Raising a lower bound with T1 and T2 operators, a few at a time: 6 electrons in 6 orbitals of [H₂N···H···SiH₃]⁻ with H1 1.02 Å from N and 2.75 Å from Si

The reacting complex [H₂N···H···SiH₃]⁻, with H1 1.02 Å from N and 2.75 Å from Si, in a straight line. Bond lengths in Å: Si–H7, Si–H8 1.46. We keep 6 electrons in 6 delocalized RHF/cc-pVDZ orbitals, named by their main parts, and freeze the other 22. Filled in the mean field: 1 = σ(Si–H7) + σ(Si–H8) + sp(Si), 2 = σ(Si–H7) − σ(Si–H8), 3 = sp(Si). Empty: 4 = σ*(Si–H7) − σ*(Si–H8), 5 = σ*(Si–H7) + σ*(Si–H8), 6 = σ*(H1–N).

Let a_p and b_p remove an up and a down electron from orbital p, and E_pq = a_p†a_q + b_p†b_q. Then H = Σ h_pq E_pq + ½ Σ (pq|rs) (E_pq E_rs − δ_qr E_ps) is defined by these rounded integrals, with h_pq = h_qp and (pq|rs) = (qp|rs) = (rs|pq). Any others are set to zero. That can drop small repulsion integrals, apart from their mean field, which we add to h. With that and the rounding, this H is only a model of the active space. Energies are in millihartree.
h11 = −2075, h22 = −1890, h33 = −1522, h44 = −1312, h55 = −1412, h66 = −281, h13 = 12, h15 = −115, h16 = 27, h24 = 8, h35 = −61, h36 = 132, h56 = −69
(11|11) = 427, (11|22) = 410, (11|33) = 306, (11|44) = 362, (11|55) = 414, (11|66) = 170, (22|22) = 415, (22|33) = 285, (22|44) = 364, (22|55) = 398, (22|66) = 160, (33|33) = 358, (33|44) = 316, (33|55) = 298, (33|66) = 239, (44|44) = 377, (44|55) = 357, (44|66) = 181, (55|55) = 425, (55|66) = 168, (66|66) = 638
(12|12) = 151, (13|13) = 39, (14|14) = 40, (15|15) = 70, (23|23) = 17, (24|24) = 63, (25|25) = 70, (34|34) = 36, (35|35) = 22, (36|36) = 18, (45|45) = 65, (56|56) = 6
(11|13) = −22, (11|15) = 16, (11|16) = −5, (11|24) = −28, (11|35) = 23, (11|36) = −31, (11|56) = 17, (22|13) = −29, (22|15) = −20, (22|16) = −6, (22|24) = −41, (22|35) = 26, (22|36) = −27, (22|56) = 17, (33|13) = 37, (33|15) = 30, (33|16) = −9, (33|24) = 28, (33|36) = −23, (44|16) = −9, (44|35) = 15, (44|36) = −30, (44|56) = 13, (55|13) = −27, (55|15) = 13, (55|24) = −38, (55|35) = 20, (55|36) = −30, (55|56) = 19, (66|13) = 31, (66|15) = 10, (66|16) = 6, (66|24) = 17, (66|35) = −8, (66|36) = 62, (66|56) = −38
(12|14) = −32, (12|23) = −31, (12|25) = −79, (12|26) = −6, (12|34) = 50, (12|45) = 89, (13|15) = 14, (13|16) = −7, (13|24) = 30, (13|56) = −9, (14|23) = 21, (14|25) = 41, (14|45) = −32, (14|46) = −5, (15|24) = 43, (15|35) = −14, (15|36) = −8, (23|25) = 23, (23|45) = −23, (24|35) = −16, (24|36) = −5, (25|34) = −26, (25|45) = −58, (26|34) = −5, (34|45) = 27, (34|46) = −5, (36|56) = −8

E₀ is the lowest energy of this finite-basis H for 6 electrons with total spin 0. ⟨H⟩ is linear in the moments γ_pq = ⟨E_pq⟩ and Γ(pq|rs) = ⟨E_pq E_rs⟩ − δ_qr γ_ps, the spin-free one- and two-electron reduced density matrices (RDMs). As H is real, we can take the state to be real, with γ_pq = γ_qp and Γ(pq|rs) = Γ(rs|pq) = Γ(qp|sr). Minimizing ⟨H⟩ over all values of the moments that meet a chosen set of necessary conditions is a semidefinite program, and gives a lower bound (the variational 2-RDM method, or bootstrap).

Our operators are the excitations E_pq, the triplet excitations M_pq = √6 b_p†a_q, the singlet pairs S_pq = b_q a_p + b_p a_q, the triplet pairs T_pq = √6 a_q a_p, the hole pairs S† and T†, and c_p = √2 a_p and c†. The square roots only clear fractions. Averaging a state over all directions of its spin leaves γ and Γ unchanged, so we always do so, for trial states too. Then γ and Γ determine the averages of our operators' products, through ⟨a_p†a_q⟩ = γ_pq/2, ⟨a_p†b_r†b_s a_q⟩ = [2Γ(pq|rs) + Γ(ps|rq)]/6 and ⟨a_p†a_r†a_s a_q⟩ = [Γ(pq|rs) − Γ(ps|rq)]/6, and the same with a and b exchanged.

The N-representability conditions that we impose are:
- Sum rules, two for the number of electrons and one for the total spin: Σ γ_pp = 6, Σ_r Γ(pq|rr) = 5γ_pq and Σ_r Γ(pr|rq) = −γ_pq.
- The square O†O has ⟨O†O⟩ ≥ 0 for every real combination O of the operators in a chosen basis, so that their moment matrix ⟨A†B⟩ is positive semidefinite. It has a block for each type of operator, and the constant 1 counts as type E. Complete blocks give the P (S, T), Q (S†, T†) and G (E, M) conditions.

For a cubic operator O, the three-body terms cancel in the anticommutator {O†, O} = O†O + OO†, which we take as its square. So ⟨{O†, O}⟩ ≥ 0 is one more condition on the same moments (Erdahl). Cubic operators in the basis get blocks of their own, with entries ⟨{A†, B}⟩. The blocks Ec and Ma hold the products E_pq c_r (spin 1/2) and M_pq a_r (spin 3/2), and if complete they give the T2 condition. Sc and Ta hold S_pq c_r (spin 1/2) and T_pq a_r (spin 3/2), and give T1. Not all are independent, as S_pq c_r + S_qr c_p + S_rp c_q = 0.

This H is small enough to diagonalize, so we do that first. To make a trial state, we take the main kets of the exact lowest state, and optimize and round their amplitudes. This trial state, which we don't normalize, gives an upper bound. In its kets, pq creates the singlet pair a_p†b_q† + a_q†b_p†, and pp creates a_p†b_p†.
ψ = 1000|11 22 33⟩ − 57|11 33 55⟩ − 54|11 33 44⟩ − 48|22 33 55⟩ − 37|11 22 44⟩ + 36|12 33 45⟩ − 24|22 33 44⟩ − 21|11 22 55⟩ − 18|11 23 45⟩ − 16|13 22 55⟩ − 10|11 22 66⟩ + 9|11 25 34⟩ + 7|33 44 55⟩ + 6|15 22 33⟩ + 5|11 24 33⟩ + 5|15 22 36⟩ − 4|11 23 46⟩ + 4|11 44 55⟩ + 2|11 22 36⟩ + 2|12 34 55⟩ + 2|13 44 55⟩ + 2|16 22 33⟩ + 2|22 44 55⟩ − 2|24 33 55⟩ − |11 35 44⟩ − |13 22 44⟩ + |22 35 44⟩
Its energy is U ≈ −6206.494, and its correlation energy, counted from its first ket, is 22. The orbitals hold 1.99, 1.98, 1.99, 0.02, 0.02 and 0.00 electrons. By the gap we mean U minus the lower bound, and by a gain or loss a rise or fall of the lower bound. We also use E₀ to judge our progress and decide when to stop.

We start with every linear and quadratic operator in the basis. The bound is then −6207.908.

At each step we look for single operators or small groups that would rule out the current minimizer, and shortlist them, mainly by cheap estimates that use ψ. We try each candidate by solving again, and keep the one that raises the bound most per operator. Those that we show or work through are picked afterwards: the winner, and a sample that favours large gains and violations. Choices are made before rounding, and ties or very near ties are broken arbitrarily. Gains, losses and computed bounds follow from the rounded gaps, so a very small gain or loss shows as zero. Moments, matrix entries, weights and other diagnostics are each rounded from unrounded values, so they can disagree in the last digits, or show as zero when small. Numbers are computed in floating point unless they are called proved. Proved bounds are rounded outwards, and the windows between them come from the printed numbers, as do percentages. By the minimizer we mean the optimal moments, taken near their analytic centre if they aren't unique.

The dual solution is a certificate: it writes ⟨H⟩ as the bound plus nonnegative terms, such as weighted squares. A term's slack is its value in ψ, so the slacks add up to the gap and show where the bound, or ψ, falls short. In a tight certificate, an operator's square can therefore have a large weight only if the operator nearly annihilates ψ. A certificate's split into squares isn't unique, so squares that we quote in different places can come from different splits. In tables, O combines the new operators, and perhaps some already in the basis, so that its square has a negative average at the minimizer.

Step 1. The gap is 1.414. We try 14 candidates, and show 8.
Slack in each block or other part of the certificate, leaving out any that rounds to zero: E 0.60, M 0.29, S 0.08, S† 0.19, T† 0.25.
The off-diagonal moments that lower the minimizer's energy most, relative to ψ, are Γ(24|24) = −0.123 (−0.107 in ψ; coefficient 63 in ⟨H⟩, counting every term with this moment), Γ(15|15) = −0.108 (−0.095 in ψ; coefficient 70 in ⟨H⟩) and Γ(14|25) = −0.082 (−0.071 in ψ; coefficient 82 in ⟨H⟩).
add | O | ⟨{O†, O}⟩ | in ψ | gain
M33a4, M54a5 | M54a5 + 0.9 M33a4 | −0.0048 | 0.0028 | 0.020
M41a4, M42a5, M43a4 | M41a4 − 0.8 M43a4 + 0.7 M42a5 | −0.012 | 0.0041 | 0.214
M41a4, M42a5, M43a4, M51a5 | M41a4 + M42a5 − M43a4 − 0.6 M51a5 | −0.022 | 0.0091 | 0.312
M42a5, M43a4, M51a5 | M51a5 − 0.7 M42a5 + 0.6 M43a4 | −0.0064 | 0.0037 | 0.109
S12c4, S22c5, S33c5 | S12c4 + 0.7 S22c5 − 0.3 S33c5 | −0.0052 | 0.0039 | 0.138
S24c5 | S24c5 | −0.00038 | 0.0057 | 0.001
T12a5, T12a6, T23a5 | T12a5 + 0.5 T23a5 + 0.2 T12a6 | −0.0028 | 0.0014 | 0.061
T12a5, T13a4 | T12a5 − 0.4 T13a4 | −0.0020 | 0.0013 | 0.047
We keep M41a4, M42a5, M43a4 and M51a5. Since M42a5 takes an electron from the nearly empty orbital 5, and its adjoint takes an electron from the nearly empty orbital 4, both nearly annihilate ψ, and its square averages to only 0.037 there. The new certificate has M42a5 in the square of M42a5 − 0.77 M43a4 + 0.75 M41a4 − 0.45 M51a5, with weight 43, and its cross terms with M42a5 supply 142 of the coefficient 178 of Γ(12|45) in ⟨H⟩.

Step 2. The gap is 1.102. We try 32 candidates, and show 12.
Terms with most slack, taking at most one from each block: the square of E12 + 0.55 E54 + 0.52 E32 − 0.34 E23 + … with weight 66 has 0.16; the square of M42a5 − 0.77 M43a4 + 0.75 M41a4 − 0.45 M51a5 with weight 43 has 0.12; the square of M25 + 0.81 M14 + 0.55 M54 + 0.51 M45 + … with weight 31 has 0.09.
(a) The minimizer has Γ(22|44) = 0.0121 (0.0151 in ψ) and γ66 = 0.0014 (0.0004 in ψ). For A = T24a5, B = T15a6 and C = T24a6,
⟨{A†, A}⟩ = 6 − 3γ22 − 3γ44 − 3γ55 + Γ(22|44) + Γ(22|55) − Γ(24|42) − Γ(25|52) + Γ(44|55) − Γ(45|54) = 0.0002
⟨{A†, B}⟩ = −Γ(12|64) + Γ(14|62) = −0.0018, ⟨{B†, B}⟩ = 6 − 3γ11 − 3γ55 − 3γ66 + Γ(11|55) + Γ(11|66) − Γ(15|51) − Γ(16|61) + Γ(55|66) − Γ(56|65) = 0.0077
⟨{A†, C}⟩ = −3γ56 + Γ(22|56) − Γ(25|62) + Γ(44|56) − Γ(45|64) = −0.0010, ⟨{B†, C}⟩ = Γ(12|54) − Γ(14|52) = −0.0142, ⟨{C†, C}⟩ = 6 − 3γ22 − 3γ44 − 3γ66 + Γ(22|44) + Γ(22|66) − Γ(24|42) − Γ(26|62) + Γ(44|66) − Γ(46|64) = 0.028
So O = A + 0.9B + 0.4C has ⟨{O†, O}⟩ = −0.0033, against 0.0011 in ψ.
Adding T15a6, T24a5 and T24a6 gains 0.034, though none of them helps alone.
(b) The minimizer has Γ(44|55) = 0.012 (0.008 in ψ) and Γ(12|54) = −0.0090 (−0.0115 in ψ; coefficient 178 in ⟨H⟩). For A = M42a5, B = M52a4, C = M41a4 and D = M43a4,
⟨{A†, A}⟩ = 3γ44 − 2Γ(22|44) + Γ(22|55) − Γ(24|42) − Γ(25|52) − 2Γ(44|55) − Γ(45|54) = 0.0377
⟨{A†, B}⟩ = −3Γ(45|45) = −0.0281, ⟨{B†, B}⟩ = 3γ55 + Γ(22|44) − 2Γ(22|55) − Γ(24|42) − Γ(25|52) − 2Γ(44|55) − Γ(45|54) = 0.0215
⟨{A†, C}⟩ = Γ(12|45) − Γ(15|42) = −0.0238, ⟨{B†, C}⟩ = −2Γ(12|54) − Γ(14|52) = 0.0129, ⟨{C†, C}⟩ = 3γ44 − Γ(11|44) − 2Γ(14|41) − 3Γ(44|44) = 0.0226
⟨{A†, D}⟩ = Γ(23|54) − Γ(24|53) = 0.0105, ⟨{B†, D}⟩ = −2Γ(23|45) − Γ(25|43) = −0.0067, ⟨{C†, D}⟩ = −Γ(13|44) − 2Γ(14|43) = 0.0032, ⟨{D†, D}⟩ = 3γ44 − Γ(33|44) − 2Γ(34|43) − 3Γ(44|44) = 0.017
So O = A + 0.7B + 0.6C − 0.4D has ⟨{O†, O}⟩ = −0.0042, against 0.0035 in ψ.
Adding M52a4 gains 0.111.
Gains from other candidates: M11a3 → 0.030; M21a2 → 0.077; M24a6 → 0.007; M32a4 → 0.010; M33a5 → 0.013; M42a6 → 0.045; M51a6 → 0.009; M63a6 → 0.008; S14c5, S44c2 and S55c2 → 0.020; S24c5 and S44c1 → 0.021.
We keep M52a4. Since M52a4 takes an electron from the nearly empty orbital 4, and its adjoint puts an electron into the nearly full orbital 2, both nearly annihilate ψ, and its square averages to only 0.031 there. The new certificate has M52a4 in the square of M42a5 + 0.7 M41a4 − 0.64 M43a4 + 0.29 M52a4 + …, with weight 60.

Step 3. The gap is 0.991. We try 30 candidates, and show 10.
Slack by part: E 0.43, M 0.18, S 0.11, S† 0.08, T 0.01, T† 0.07, Ma 0.11.
(a) The minimizer has Γ(22|44) = 0.0124 (0.0151 in ψ) and γ66 = 0.0012 (0.0004 in ψ). For A = T13a6, B = T23a4 and C = T13a5,
⟨{A†, A}⟩ = 6 − 3γ11 − 3γ33 − 3γ66 + Γ(11|33) + Γ(11|66) − Γ(13|31) − Γ(16|61) + Γ(33|66) − Γ(36|63) = 0.0005
⟨{A†, B}⟩ = Γ(12|64) − Γ(14|62) = 0.0016, ⟨{B†, B}⟩ = 6 − 3γ22 − 3γ33 − 3γ44 + Γ(22|33) + Γ(22|44) − Γ(23|32) − Γ(24|42) + Γ(33|44) − Γ(34|43) = 0.0080
⟨{A†, C}⟩ = −3γ56 + Γ(11|56) − Γ(15|61) + Γ(33|56) − Γ(35|63) = 0.0013, ⟨{B†, C}⟩ = Γ(12|54) − Γ(14|52) = −0.0150, ⟨{C†, C}⟩ = 6 − 3γ11 − 3γ33 − 3γ55 + Γ(11|33) + Γ(11|55) − Γ(13|31) − Γ(15|51) + Γ(33|55) − Γ(35|53) = 0.029
So O = A − B − 0.5C has ⟨{O†, O}⟩ = −0.0038, against 0.0010 in ψ.
Adding T13a5, T13a6 and T23a4 gains 0.031, though none of them helps alone.
(b) The minimizer has Γ(22|44) = 0.0124 (0.0151 in ψ) and γ55 = 0.0217 (0.0204 in ψ). For A = S24c5 and B = S44c1,
⟨{A†, A}⟩ = 4 − 2γ22 − 2γ44 − 2γ55 + 2Γ(22|44) + Γ(22|55) + 2Γ(24|42) + Γ(44|55) = 0.0020
⟨{A†, B}⟩ = 2Γ(15|42) = 0.0142, ⟨{B†, B}⟩ = 8 − 4γ11 − 8γ44 + 4Γ(11|44) + 4Γ(44|44) = 0.051
So O = A − 0.3B has ⟨{O†, O}⟩ = −0.0019, against 0.0014 in ψ.
Adding S24c5 and S44c1 gains 0.017, though neither helps alone.
Gains from other candidates: M21a2 → 0.074; M23a4 → 0.012; M24a5 → 0.070; M42a3 → 0.008; M51a6 → 0.005; M53a5 → 0.039; M61a6 → 0.005; M63a5 → 0.005.
We keep M21a2. The new certificate has M21a2 in the square of M42a5 + 0.61 M41a4 − 0.58 M43a4 − 0.31 M21a2 + …, with weight 64, and its cross terms with M21a2 supply 49 of the coefficient 63 of Γ(24|42) in ⟨H⟩.

Step 4. The gap is 0.917. We try 31 candidates, and show 9.
The minimizer has Γ(12|23) = −0.0097 (−0.0086 in ψ; coefficient −62 in ⟨H⟩). For A = M21a2, B = M22a3 and C = M52a4,
⟨{A†, A}⟩ = 3γ22 − Γ(11|22) − 2Γ(12|21) − 3Γ(22|22) = 0.0095
⟨{A†, B}⟩ = 2Γ(12|23) + Γ(13|22) = −0.0117, ⟨{B†, B}⟩ = 3γ22 − 3Γ(22|22) − Γ(22|33) − 2Γ(23|32) = 0.0140
⟨{A†, C}⟩ = Γ(12|54) + 2Γ(14|52) = 0.0012, ⟨{B†, C}⟩ = −Γ(23|45) − 2Γ(25|43) = 0.0062, ⟨{C†, C}⟩ = 3γ55 + Γ(22|44) − 2Γ(22|55) − Γ(24|42) − Γ(25|52) − 2Γ(44|55) − Γ(45|54) = 0.024
So O = A + 0.9B − 0.3C has ⟨{O†, O}⟩ = −0.0021, against 0.0033 in ψ.
Adding M22a3 gains 0.033.
Other candidates:
add | O | ⟨{O†, O}⟩ | in ψ | gain
M22a5 | M41a4 + M42a5 − 0.6 M43a4 − 0.4 M21a2 + 0.3 M52a4 + 0.2 M22a5 | −0.00055 | 0.0026 | 0.013
M24a5 | M41a4 + M42a5 + 0.8 M52a4 − 0.6 M43a4 − 0.3 M21a2 + 0.04 M24a5 | −0.0025 | 0.0040 | 0.066
M32a4 | M41a4 + M42a5 − 0.7 M43a4 − 0.3 M21a2 + 0.2 M52a4 − 0.15 M32a4 | −0.00032 | 0.0024 | 0.008
M32a4, M44a5 | M44a5 + 0.2 M32a4 − 0.2 M43a4 | −0.0010 | 0.0010 | 0.021
M33a5 | M41a4 + M42a5 − 0.7 M43a4 − 0.3 M21a2 + 0.26 M52a4 − 0.2 M33a5 | −0.00030 | 0.0023 | 0.009
M35a6 | M42a5 + 0.9 M41a4 − 0.6 M43a4 − 0.3 M21a2 + 0.3 M52a4 − 0.01 M35a6 | −0.00045 | 0.0020 | 0.040
M53a5 | M43a4 + 0.9 M53a5 − 0.2 M52a4 | −0.0010 | 0.0012 | 0.019
T15a6, T24a5, T24a6 | T24a5 + 0.9 T15a6 + 0.5 T24a6 | −0.0031 | 0.00065 | 0.027
We keep M24a5.

Step 5. The gap is 0.851. We try 30 candidates, and show 8.
The minimizer has Γ(44|55) = 0.0106 (0.0077 in ψ) and Γ(34|43) = −0.0108 (−0.0118 in ψ; coefficient 36 in ⟨H⟩). For A = M43a4, B = M53a5 and C = M52a4,
⟨{A†, A}⟩ = 3γ44 − Γ(33|44) − 2Γ(34|43) − 3Γ(44|44) = 0.0186
⟨{A†, B}⟩ = −Γ(44|55) − 2Γ(45|54) = −0.02235, ⟨{B†, B}⟩ = 3γ55 − Γ(33|55) − 2Γ(35|53) − 3Γ(55|55) = 0.0265
⟨{A†, C}⟩ = −2Γ(23|45) − Γ(25|43) = −0.0103, ⟨{B†, C}⟩ = Γ(23|45) − Γ(25|43) = 0.0164, ⟨{C†, C}⟩ = 3γ55 + Γ(22|44) − 2Γ(22|55) − Γ(24|42) − Γ(25|52) − 2Γ(44|55) − Γ(45|54) = 0.027
So O = A + 0.9B − 0.2C has ⟨{O†, O}⟩ = −0.00087, against 0.0012 in ψ.
Adding M53a5 gains 0.015.
Other candidates:
add | O | ⟨{O†, O}⟩ | in ψ | gain
M11a3 | M21a2 − 0.9 M11a3 | −0.00055 | 0.0027 | 0.005
M11a5, M22a5, M44a5 | M44a5 − 0.5 M22a5 − 0.4 M11a5 − 0.2 M42a5 | −0.0026 | 0.0012 | 0.047
M22a3 | M21a2 + 0.9 M22a3 − 0.2 M52a4 | −0.0020 | 0.0026 | 0.022
M22a5, M44a5 | M44a5 − 0.3 M22a5 − 0.3 M42a5 − 0.2 M41a4 | −0.0011 | 0.0024 | 0.027
M32a4 | M41a4 + 0.97 M42a5 − 0.66 M43a4 − 0.3 M21a2 − 0.17 M32a4 + 0.16 M52a4 | −0.000092 | 0.0024 | 0.011
M35a6 | (no short one found with round coefficients and a sizeable violation) | – | – | 0.039
T13a5, T13a6, T23a4 | T13a6 − 0.8 T23a4 − 0.5 T13a5 | −0.0026 | 0.00051 | 0.024
We keep M35a6.

Step 6. The gap is 0.812. We try 48 candidates, and show 9.
The minimizer has γ44 = 0.0180 (0.0171 in ψ). For A = T13a6, B = T23a4 and C = T13a5,
⟨{A†, A}⟩ = 6 − 3γ11 − 3γ33 − 3γ66 + Γ(11|33) + Γ(11|66) − Γ(13|31) − Γ(16|61) + Γ(33|66) − Γ(36|63) = 0.0000
⟨{A†, B}⟩ = Γ(12|64) − Γ(14|62) = 0.0011, ⟨{B†, B}⟩ = 6 − 3γ22 − 3γ33 − 3γ44 + Γ(22|33) + Γ(22|44) − Γ(23|32) − Γ(24|42) + Γ(33|44) − Γ(34|43) = 0.0082
⟨{A†, C}⟩ = −3γ56 + Γ(11|56) − Γ(15|61) + Γ(33|56) − Γ(35|63) = 0.0010, ⟨{B†, C}⟩ = Γ(12|54) − Γ(14|52) = −0.0158, ⟨{C†, C}⟩ = 6 − 3γ11 − 3γ33 − 3γ55 + Γ(11|33) + Γ(11|55) − Γ(13|31) − Γ(15|51) + Γ(33|55) − Γ(35|53) = 0.030
So O = A − 0.9B − 0.5C has ⟨{O†, O}⟩ = −0.0031, against 0.00065 in ψ.
Adding T13a5, T13a6 and T23a4 gains 0.026, though none of them helps alone.
Other candidates:
add | O | ⟨{O†, O}⟩ | in ψ | gain
M11a2, M11a4, M12a5 | M11a4 + 0.7 M12a5 − 0.6 M11a2 | −0.0020 | 0.0018 | 0.008
M11a5, M22a5, M44a5 | M44a5 − 0.5 M22a5 − 0.4 M11a5 − 0.2 M42a5 | −0.0028 | 0.0012 | 0.054
M12a3, M21a3, M32a3 | M12a3 + 0.7 M32a3 + 0.6 M21a3 | −0.00070 | 0.0025 | 0.001
M22a3 | M21a2 + 0.9 M22a3 − 0.2 M52a4 | −0.0025 | 0.0026 | 0.021
M22a5 | M41a4 + 0.9 M42a5 − 0.7 M43a4 − 0.3 M21a2 + 0.3 M22a5 − 0.01 M35a6 | −0.00032 | 0.0032 | 0.023
S24c5, S25c4 | S24c5 − 0.6 S25c4 | −0.0012 | 0.0020 | 0.002
S24c5, S25c4, S44c3 | S24c5 − 0.8 S25c4 − 0.2 S44c3 | −0.0026 | 0.0017 | 0.005
T13a6, T15a6 | T13a6 − 0.2 T15a6 | −0.00028 | 0.00037 | 0.001
We keep M22a5.

Step 7. The gap is 0.789. We try 31 candidates, and show 11.
Terms with most slack: the square of E12 + 0.53 E32 + 0.52 E54 − 0.48 E25 + … with weight 59 has 0.13; the square of M42a5 + 0.65 M41a4 − 0.61 M43a4 − 0.39 M51a5 + … with weight 64 has 0.07; the square of M46 + 0.66 M34 + 0.61 M14 − 0.51 M32 + … with weight 22 has 0.05.
(a) The minimizer has Γ(12|23) = −0.0098 (−0.0086 in ψ; coefficient −62 in ⟨H⟩). For A = M21a2, B = M22a3 and C = M52a4,
⟨{A†, A}⟩ = 3γ22 − Γ(11|22) − 2Γ(12|21) − 3Γ(22|22) = 0.0093
⟨{A†, B}⟩ = 2Γ(12|23) + Γ(13|22) = −0.0119, ⟨{B†, B}⟩ = 3γ22 − 3Γ(22|22) − Γ(22|33) − 2Γ(23|32) = 0.0135
⟨{A†, C}⟩ = Γ(12|54) + 2Γ(14|52) = 0.0008, ⟨{B†, C}⟩ = −Γ(23|45) − 2Γ(25|43) = 0.0060, ⟨{C†, C}⟩ = 3γ55 + Γ(22|44) − 2Γ(22|55) − Γ(24|42) − Γ(25|52) − 2Γ(44|55) − Γ(45|54) = 0.027
So O = A + 0.9B − 0.2C has ⟨{O†, O}⟩ = −0.0026, against 0.0026 in ψ.
Adding M22a3 gains 0.026.
(b) The minimizer has γ66 = 0.0010 (0.0004 in ψ). For A = T13a6, B = T23a4 and C = T13a5,
⟨{A†, A}⟩ = 6 − 3γ11 − 3γ33 − 3γ66 + Γ(11|33) + Γ(11|66) − Γ(13|31) − Γ(16|61) + Γ(33|66) − Γ(36|63) = −0.0001
⟨{A†, B}⟩ = Γ(12|64) − Γ(14|62) = 0.0011, ⟨{B†, B}⟩ = 6 − 3γ22 − 3γ33 − 3γ44 + Γ(22|33) + Γ(22|44) − Γ(23|32) − Γ(24|42) + Γ(33|44) − Γ(34|43) = 0.0083
⟨{A†, C}⟩ = −3γ56 + Γ(11|56) − Γ(15|61) + Γ(33|56) − Γ(35|63) = 0.0010, ⟨{B†, C}⟩ = Γ(12|54) − Γ(14|52) = −0.0160, ⟨{C†, C}⟩ = 6 − 3γ11 − 3γ33 − 3γ55 + Γ(11|33) + Γ(11|55) − Γ(13|31) − Γ(15|51) + Γ(33|55) − Γ(35|53) = 0.031
So O = A − 0.8B − 0.5C has ⟨{O†, O}⟩ = −0.0026, against 0.00051 in ψ.
Adding T13a5, T13a6 and T23a4 gains 0.027, though none of them helps alone.
Gains from other candidates: M11a3 → 0.009; M11a5 → 0.012; M31a5 → 0.013; M32a4 → 0.003; M41a2 → 0.014; M42a6 → 0.004; M44a5 → 0.008; M61a6 → 0.004; S24c5, S25c4 and S44c3 → 0.004.
We keep M22a3. The new certificate has M22a3 in the square of M42a5 − 0.83 M21a2 − 0.62 M43a4 − 0.51 M22a3 + …, with weight 15, and its cross terms with M22a3 supply 19 of the coefficient 63 of Γ(24|42) in ⟨H⟩.

Step 8. The gap is 0.763. We try 49 candidates, and show 9.
(a) The minimizer has γ55 = 0.0212 (0.0204 in ψ) and γ44 = 0.0177 (0.0171 in ψ). For A = S24c5, B = S25c4 and C = S44c3,
⟨{A†, A}⟩ = 4 − 2γ22 − 2γ44 − 2γ55 + 2Γ(22|44) + Γ(22|55) + 2Γ(24|42) + Γ(44|55) = 0.0047
⟨{A†, B}⟩ = −2 + γ22 + γ44 + γ55 − Γ(22|44) − Γ(22|55) − Γ(24|42) − Γ(25|52) + Γ(45|54) = 0.00692, ⟨{B†, B}⟩ = 4 − 2γ22 − 2γ44 − 2γ55 + Γ(22|44) + 2Γ(22|55) + 2Γ(25|52) + Γ(44|55) = 0.0113
⟨{A†, C}⟩ = 2Γ(24|53) = −0.0039, ⟨{B†, C}⟩ = −2Γ(23|54) − 2Γ(24|53) = −0.0150, ⟨{C†, C}⟩ = 8 − 4γ33 − 8γ44 + 4Γ(33|44) + 4Γ(44|44) = 0.033
So O = A − B − 0.3C has ⟨{O†, O}⟩ = −0.0015, against 0.0020 in ψ.
Adding S24c5, S25c4 and S44c3 gains 0.001.
(b) The minimizer has Γ(15|51) = −0.0120 (−0.0124 in ψ; coefficient 70 in ⟨H⟩). For A = M11a5 and B = M21a4,
⟨{A†, A}⟩ = 3γ11 − 3Γ(11|11) − Γ(11|55) − 2Γ(15|51) = 0.0146
⟨{A†, B}⟩ = −2Γ(12|45) − Γ(15|42) = 0.0249, ⟨{B†, B}⟩ = 3γ22 − 2Γ(11|22) + Γ(11|44) − Γ(12|21) − Γ(14|41) − 2Γ(22|44) − Γ(24|42) = 0.0389
So O = A − 0.6B has ⟨{O†, O}⟩ = −0.0013, against 0.0013 in ψ.
Adding M11a5 and M21a4 gains 0.031, and separately they gain 0.010 and 0.012.
Gains from other candidates: M11a5 → 0.010; M11a5, M13a5 and M21a4 → 0.034; M21a4 → 0.012; M33a6 → 0.004; M44a5 → 0.003; M61a6 → 0.008; T13a5, T13a6 and T23a4 → 0.020.
We keep M11a5 and M21a4.

Step 9. The gap is 0.732. We try 49 candidates, and show 14.
Slack by part: E 0.34, M 0.10, S 0.09, S† 0.07, T 0.01, T† 0.04, Ma 0.08.
(a) The minimizer has γ55 = 0.0211 (0.0204 in ψ) and γ66 = 0.0011 (0.0004 in ψ). For A = T24a5, B = T15a6 and C = T24a6,
⟨{A†, A}⟩ = 6 − 3γ22 − 3γ44 − 3γ55 + Γ(22|44) + Γ(22|55) − Γ(24|42) − Γ(25|52) + Γ(44|55) − Γ(45|54) = 0.0000
⟨{A†, B}⟩ = −Γ(12|64) + Γ(14|62) = −0.0010, ⟨{B†, B}⟩ = 6 − 3γ11 − 3γ55 − 3γ66 + Γ(11|55) + Γ(11|66) − Γ(15|51) − Γ(16|61) + Γ(55|66) − Γ(56|65) = 0.0082
⟨{A†, C}⟩ = −3γ56 + Γ(22|56) − Γ(25|62) + Γ(44|56) − Γ(45|64) = −0.0012, ⟨{B†, C}⟩ = Γ(12|54) − Γ(14|52) = −0.0159, ⟨{C†, C}⟩ = 6 − 3γ22 − 3γ44 − 3γ66 + Γ(22|44) + Γ(22|66) − Γ(24|42) − Γ(26|62) + Γ(44|66) − Γ(46|64) = 0.031
So O = A + 0.9B + 0.5C has ⟨{O†, O}⟩ = −0.0029, against 0.00065 in ψ.
Adding T15a6, T24a5 and T24a6 gains 0.026, though none of them helps alone.
(b) The minimizer has Γ(44|55) = 0.0106 (0.0077 in ψ) and Γ(22|44) = 0.0138 (0.0151 in ψ). For A = M44a5, B = M11a5, C = M22a5 and D = M42a5,
⟨{A†, A}⟩ = 3γ44 − 3Γ(44|44) − Γ(44|55) − 2Γ(45|54) = 0.00114
⟨{A†, B}⟩ = −Γ(11|44) − 2Γ(14|41) = 0.00011, ⟨{B†, B}⟩ = 3γ11 − 3Γ(11|11) − Γ(11|55) − 2Γ(15|51) = 0.0163
⟨{A†, C}⟩ = −Γ(22|44) − 2Γ(24|42) = 0.00327, ⟨{B†, C}⟩ = −Γ(11|22) − 2Γ(12|21) = −0.0145, ⟨{C†, C}⟩ = 3γ22 − 3Γ(22|22) − Γ(22|55) − 2Γ(25|52) = 0.0206
⟨{A†, D}⟩ = −3Γ(24|44) + Γ(24|55) − Γ(25|54) = 0.0027, ⟨{B†, D}⟩ = −Γ(11|24) − 2Γ(12|41) = −0.0007, ⟨{C†, D}⟩ = 3γ24 − 3Γ(22|24) − 2Γ(24|55) − Γ(25|54) = −0.0017, ⟨{D†, D}⟩ = 3γ44 − 2Γ(22|44) + Γ(22|55) − Γ(24|42) − Γ(25|52) − 2Γ(44|55) − Γ(45|54) = 0.036
So O = A − 0.4B − 0.4C − 0.1D has ⟨{O†, O}⟩ = −0.00067, against 0.00062 in ψ.
Adding M44a5 gains 0.019.
Gains from other candidates: M12a3, M21a3 and M32a3 → 0.014; M12a4 and M13a5 → 0.031; M12a4, M13a5 and M23a4 → 0.040; M12a4, M13a5 and M31a5 → 0.034; M13a5 → 0.003; M31a3 → 0.008; M31a6 → 0.004; M53a5 → 0.013; M61a3 → 0.003; M61a6 → 0.008; S24c5, S25c4 and S44c3 → 0.003; T14a6, T34a5 and T34a6 → 0.001.
We keep M44a5. The new certificate has M44a5 in the square of M11a5 + 0.84 M21a2 − 0.77 M44a5 + 0.75 M22a3 + …, with weight 13, and its cross terms with M44a5 supply 39 of the coefficient 40 of Γ(14|41) in ⟨H⟩.

Step 10. The gap is 0.713. We try 48 candidates, and show 6.
add | O | ⟨{O†, O}⟩ | in ψ | gain
M11a2, M12a3, M21a3 | M12a3 + 0.7 M21a3 + 0.5 M11a2 | −0.0027 | 0.0027 | 0.007
M12a4, M13a5 | M21a4 + 0.9 M12a4 + 0.8 M22a5 − 0.6 M13a5 − 0.2 M21a2 | −0.0026 | 0.0030 | 0.033
M53a5 | M53a5 + 0.9 M11a5 + 0.7 M42a5 + 0.7 M43a4 − 0.67 M51a5 − 0.6 M21a4 | −0.00026 | 0.0026 | 0.012
S24c5, S25c4, S44c3 | S24c5 − 0.9 S25c4 − 0.3 S44c3 | −0.0024 | 0.0021 | 0.004
T13a5, T13a6, T23a4 | T13a6 − 0.8 T23a4 − 0.4 T13a5 | −0.0030 | 0.00061 | 0.024
T15a6, T24a5, T24a6 | T24a5 + 0.8 T15a6 + 0.4 T24a6 | −0.0030 | 0.00061 | 0.024
We keep M12a4 and M13a5.

Step 11. The gap is 0.680. We try 47 candidates, and show 6.
add | O | ⟨{O†, O}⟩ | in ψ | gain
M23a4 | M12a4 − 0.7 M13a5 + 0.6 M21a4 + 0.49 M23a4 − 0.01 M24a5 | −0.00058 | 0.0036 | 0.010
M42a3 | M12a4 + 0.8 M21a4 − 0.66 M13a5 + 0.4 M22a5 − 0.02 M42a3 | −0.00042 | 0.0034 | 0.013
M51a3 | (no short one found with round coefficients and a sizeable violation) | – | – | 0.016
S24c5, S25c4, S44c3 | S24c5 − 0.9 S25c4 − 0.3 S44c3 | −0.0031 | 0.0021 | 0.008
T13a5, T13a6, T23a4 | T13a6 − 0.7 T23a4 − 0.4 T13a5 | −0.0031 | 0.00034 | 0.027
T13a6, T23a4 | T13a6 − 0.1 T23a4 | −0.00056 | 0.00026 | 0.001
We keep M51a3.

Step 12. The gap is 0.664. We try 30 candidates, and show 6.
add | O | ⟨{O†, O}⟩ | in ψ | gain
M23a4 | M12a4 + 0.9 M11a5 − 0.7 M13a5 − 0.7 M44a5 + 0.6 M23a4 | −0.0010 | 0.0033 | 0.010
M42a3 | M12a4 − 0.8 M13a5 + 0.7 M11a5 − 0.03 M42a3 − 0.03 M51a3 | −0.0022 | 0.0014 | 0.029
S24c5, S25c4 | S24c5 − 0.6 S25c4 | −0.0012 | 0.0020 | 0.003
S24c5, S25c4, S44c3 | S24c5 − 0.9 S25c4 − 0.3 S44c3 | −0.0034 | 0.0021 | 0.010
T15a6, T24a5, T24a6 | T24a5 + 0.7 T15a6 + 0.4 T24a6 | −0.0032 | 0.00034 | 0.029
T15a6, T24a5, T35a6 | T24a5 + 0.3 T15a6 + 0.2 T35a6 | −0.0012 | 0.00057 | 0.006
We keep M42a3.

Step 13. The gap is 0.635. We try 30 candidates, and show 4.
add | O | ⟨{O†, O}⟩ | in ψ | gain
M23a4 | M44a5 − 0.7 M23a4 − 0.5 M22a5 − 0.4 M21a4 − 0.04 M51a3 − 0.035 M42a3 | −0.00068 | 0.0022 | 0.029
M31a5 | M12a4 + 0.9 M11a5 + 0.9 M31a5 − 0.9 M44a5 − 0.7 M22a5 − 0.02 M42a3 | −0.0022 | 0.0021 | 0.016
M41a2 | M11a5 + 0.9 M12a4 − 0.54 M13a5 − 0.022 M42a3 − 0.015 M41a2 − 0.012 M51a3 | −0.000084 | 0.00053 | 0.008
T15a6, T24a5, T24a6 | T24a5 + 0.8 T15a6 + 0.4 T24a6 | −0.0029 | 0.00061 | 0.024
We keep M23a4. To see why M23a4 and M42a3 go together, note that M23a4|11 33 44⟩ = M42a3|11 22 33⟩. These kets have amplitudes −54 and 1000 in ψ, so they cancel in M23a4 + 0.054 M42a3. Its square averages to 0.013 in ψ, against 0.030 for M23a4 alone. The new certificate has M23a4 in the square of M44a5 − 0.87 M42a5 − 0.62 M23a4 − 0.47 M22a5 + …, with weight 20.

Step 14. The gap is 0.606. We try 30 candidates, and show 4.
Gains from some candidates: M31a3 → 0.021; M61a5 → 0.005; M61a6 → 0.021; T13a5, T13a6 and T23a4 → 0.032.
A larger group can help where its members can't. So when progress is slow, we may also add many of a block's operators at once, and repeatedly drop those that the certificate needs least. Of the groups along the way that are small enough for one step (never over 14) and keep over 15% of the gain that the pruning starts with, we take the one that gains most per operator. Blocks that are hardly violated or lack fewer than four operators are left out. A dash means that the operators added gain too little to be worth pruning, or that pruning left no such group. In blocks Ec, Ma and Sc the pruning starts from only 64 of the missing operators.
block | lowest eigenvalue if complete | missing operators | gain from all | group left by pruning | its gain | per operator
Ec | −0.0048 | 216 | 0.569 | E11c4, E15c2, E21c5, E24c2, E25c1, E33c4, E34c1, E34c3, E35c2, E41c1, E42c2, E43c1, E51c2, E52c1 | 0.038 | 0.0027
Ma | −0.0032 | 72 | 0.432 | M31a5, M32a4, M41a2 | 0.090 | 0.030
Sc | −0.0037 | 90 | 0.402 | S11c5, S12c4, S13c6, S22c5, S22c6, S24c3, S33c5, S33c6, S34c2, S35c1, S36c1, S44c6, S55c6 | 0.109 | 0.0084
Ta | −0.0018 | 20 | 0.056 | T15a6, T24a5, T24a6, T35a6 | 0.044 | 0.011
We keep M31a5, M32a4 and M41a2.

Steps 15 to 23, showing only what we keep:
step | gap | add | O | ⟨{O†, O}⟩ | in ψ | gain
15 | 0.516 | M31a3 | M31a3 − 0.7 M22a3 + 0.5 M42a5 − 0.5 M51a5 + 0.3 M52a4 − 0.01 M35a6 | −0.00026 | 0.0023 | 0.030
16 | 0.486 | M53a5 | M51a5 − 0.95 M42a5 − 0.9 M53a5 − 0.47 M43a4 − 0.2 M22a3 + 0.01 M35a6 | −0.00046 | 0.0031 | 0.018
17 | 0.468 | M63a5 | (no short one found with round coefficients and a sizeable violation) | – | – | 0.018
18 | 0.450 | M33a5 | (no short one found with round coefficients and a sizeable violation) | – | – | 0.017
19 | 0.433 | M61a3 | (no short one found with round coefficients and a sizeable violation) | – | – | 0.022
20 | 0.411 | M15a6, M24a6, M42a6, M51a6 | (no short one found with round coefficients and a sizeable violation) | – | – | 0.046
21 | 0.365 | M33a6 | (no short one found with round coefficients and a sizeable violation) | – | – | 0.014
22 | 0.351 | M62a4 | (no short one found with round coefficients and a sizeable violation) | – | – | 0.008
23 | 0.343 | M31a6 | (no short one found with round coefficients and a sizeable violation) | – | – | 0.008

At steps 6, 16 and 22 we also tried adding many operators at once and pruning them, but got no better small group. With 33 operators added, the bound is −6206.829 and the gap is 0.335. We stop here, after trying two more steps and undoing them, because they gain little per operator. The first one's best candidate, M11a3, would gain only 0.004. Adding many operators at once and pruning them gives no better small group.

Gains from completing one block: Ec → 0.298; Ma → 0.161; Sc → 0.167; Ta → 0.024.
Completing every cubic block would leave a gap of 0.036.

To see which of the first 18 choices still matter, we take each out of the final basis in turn:
operators | gain when added | loss if removed now
M41a4, M42a5, M43a4, M51a5 | 0.312 | 0.447
M52a4 | 0.111 | 0.067
M21a2 | 0.074 | 0.008
M24a5 | 0.066 | 0.047
M35a6 | 0.039 | 0.042
M22a5 | 0.023 | 0.043
M22a3 | 0.026 | 0.047
M11a5, M21a4 | 0.031 | 0.169
M44a5 | 0.019 | 0.006
M12a4, M13a5 | 0.033 | 0.109
M51a3 | 0.016 | 0.044
M42a3 | 0.029 | 0.048
M23a4 | 0.029 | 0.027
M31a5, M32a4, M41a2 | 0.090 | 0.104
M31a3 | 0.030 | 0.049
M53a5 | 0.018 | 0.061
M63a5 | 0.018 | 0.011
M33a5 | 0.017 | 0.043

Call an orbital full if it holds over 1.5 electrons in ψ, empty if under 0.5, and otherwise half-full. This is what the bound loses when a whole class of operators is taken out of the basis, leaving aside the constant and any linear operators:
block | takes electrons from | puts them into | operators | loss
Ma | empty, full | full | 11 | 0.317
Ma | empty, empty | full | 4 | 0.131
Ma | full, full | full | 3 | 0.124
Ma | full, full | empty | 4 | 0.190
Ma | empty, full | empty | 10 | 0.495
Ma | empty, empty | empty | 1 | 0.006

The sum-of-squares certificate for the conditions that we chose, rounded to rational numbers and verified in exact arithmetic, proves E₀ ≥ −6206.829. These are some of its main squares:
weight | operator | slack
73 | M11a5 + 0.61 M33a5 − 0.46 M21a4 + 0.37 M21a2 + … | 0.032
55 | M42a5 + 0.92 M41a4 + 0.84 M31a3 + 0.47 M53a5 + … | 0.049
47 | M31a5 + 0.76 M32a4 + 0.4 M31a3 − 0.23 M22a3 + … | 0.019
40 | M43a4 + 0.9 M53a5 − 0.65 M51a6 − 0.49 M42a6 + … | 0.028
31 | M12a4 − 0.86 M33a5 − 0.78 M22a5 − 0.75 M13a5 + … | 0.024
7.8 | M21a4 − 0.98 M44a5 + 0.97 M22a5 + 0.51 M51a5 + … | 0.013

With the trial state, we have proved −6206.829 ≤ E₀ ≤ −6206.493, a window of 0.336, or 1.5% of ψ's correlation energy. Our earlier diagonalization gave E₀ ≈ −6206.525, so the lower bound is off by 0.304 and the upper by 0.032.